Lower bounds from spin-reflection positivity for [12]annulene in the Hubbard model

The molecule is C₁₂H₁₂, with the SMILES C1=CC=CC=CC=CC=CC=C1. Its 12 carbons, numbered in that order, have one π orbital each, and the 12 bonds are 1–2–…–12 and 1–12. The Hamiltonian is H = −t Σ hᵢⱼ + U Σ nᵢ↑nᵢ↓, where hᵢⱼ = Σσ (c†ᵢσ cⱼσ + h.c.) hops along a bond. Here t = 1 and U = 3, so energies are in units of t.

E(M) is the lowest energy of this finite lattice model with 12 π electrons and Sᶻ = M, that is, with total spin at least M. We certify these energies and the spin gap.

Bounds are rounded outwards (lower ones down, upper ones up), unless marked ≈. Differences and percentages come from the printed numbers, and errors marked < are rounded up.

Atoms 1, 3, 5, 7, 9 and 11 form one sublattice, against six in the other, and we start from half the difference, M = 0. Exchange particles and holes for the down spins, with a sign on one sublattice. A state becomes a 924×924 matrix W, indexed by the occupations a of six up electrons and b of six down holes. H acts as L(W) = TW + WT + D∘W, where T is the spinless hopping, ∘ multiplies entries, and D(a, b) = 18 − 3a·b. The cross term is minus a Gram matrix.

Replacing a Hermitian W by |W| can't raise that term and changes no other, so some lowest state has W₀ ⪰ 0 (Lieb). If W ≻ 0 and L(W) ⪰ eW, then E(0) tr(W₀W) = tr(W₀L(W)) ≥ e tr(W₀W). This matrix form of Barta's bound needs only 924×924 factorizations for 853,776 amplitudes. The Hückel levels are ±2, ±1.732 (twice), ±1 (twice) and 0 (twice). W = 1 has L(W) = 2T, so the lowest six give e ≈ 2×(−7.464) = −14.928. The best determinant found gives −7.13794 and a converged Lanczos vector −8.28262. Errors below are measured from the latter, as shares of the correlation energy between the two, 1.14468.

The matrix exp(−βT) is a projected spin-density-wave state, and multiplying its entries by exp(−gD), a Gutzwiller factor, keeps it positive. With tr W² = 1 and δ = 10⁻⁷ added to the diagonal, the largest e and the Rayleigh quotient bracket E(0) (a dash is below −100):

β | g = 0 | g = 0.05 | g = 0.1 | g = 0.2 | g = 0.3
0.3 | [−10.4, −5.6] | [−10.9, −5.1] | [−11.3, −4.6] | [−12.0, −3.7] | [−12.6, −2.8]
0.5 | [−11.2, −7.0] | [−9.5, −6.8] | [−9.9, −6.4] | [−10.8, −5.4] | [−11.6, −4.4]
0.7 | [−39, −7.46] | [−14.1, −7.56] | [−9.09, −7.43] | [−10.0, −6.6] | [−10.8, −5.5]
1.5 | [–, −6.8] | [−53, −7.52] | [−22, −7.97] | [−9.7, −8.11] | [−9.8, −7.44]
3 | [–, −6.2] | [−64, −7.1] | [−36, −7.70] | [−20, −8.11] | [−16.0, −7.67]
10 | [–, −6.1] | [−95, −7.0] | [−55, −7.61] | [−32, −8.06] | [−24, −7.66]

The best lower bound here, at β = 0.7 and g = 0.1, errs by 71%, and the best upper bound, at β = 3 and g = 0.2, by 15%. The latter state's own lower bound is worse than that of W = 1. Lanczos vectors grown from W = 1 needn't be positive, so δ is tuned for their lower bounds.

steps | least eigenvalue of W | δ | E(0) ≥ | error | E(0) ≤ | error
4 | −0.03 | 0.1 | −11.21 | 256% | −6.721 | 136%
8 | −0.006 | 0.03 | −9.80 | 133% | −8.125 | 14%
12 | −0.001 | 0.01 | −9.52 | 108% | −8.270 | 1.1%
16 | −10⁻⁴ | 0.001 | −8.64 | 31% | −8.28221 | 0.036%
24 | 3×10⁻⁷ | 3×10⁻⁵ | −8.2926 | 0.87% | −8.28262 | <0.0009%

After 60 Lanczos steps, W's eigenvalues begin 0.579, 0.579, 0.161, 0.161 and 0.161. With δ = 10⁻⁹ it proves −8.28264 ≤ E(0) ≤ −8.28262, in 11 s. Other sectors go the same way.

M | size of W | free electrons | E(M) ≥ | E(M) ≤ | E(M) − E(M − 1)
0 | 924 | −14.928 | −8.2827 | −8.2826 | –
1 | 792 | −14.928 | −8.0539 | −8.0538 | [0.2287, 0.2289]
2 | 495 | −12.928 | −7.0398 | −7.0397 | [1.0140, 1.0142]
3 | 220 | −10.928 | −5.6850 | −5.6849 | [1.3547, 1.3549]
4 | 66 | −7.464 | −3.9208 | −3.9207 | [1.7641, 1.7643]
5 | 12 | −4.000 | −2.0009 | −2.0008 | [1.9198, 1.9200]
6 | 1 | 0.000 | 0.0000 | 0.0000 | [2.0008, 2.0009]

So the ground state is a singlet, and the lowest state of higher spin is 0.2287 to 0.2289 above it, against 0.000 for free electrons.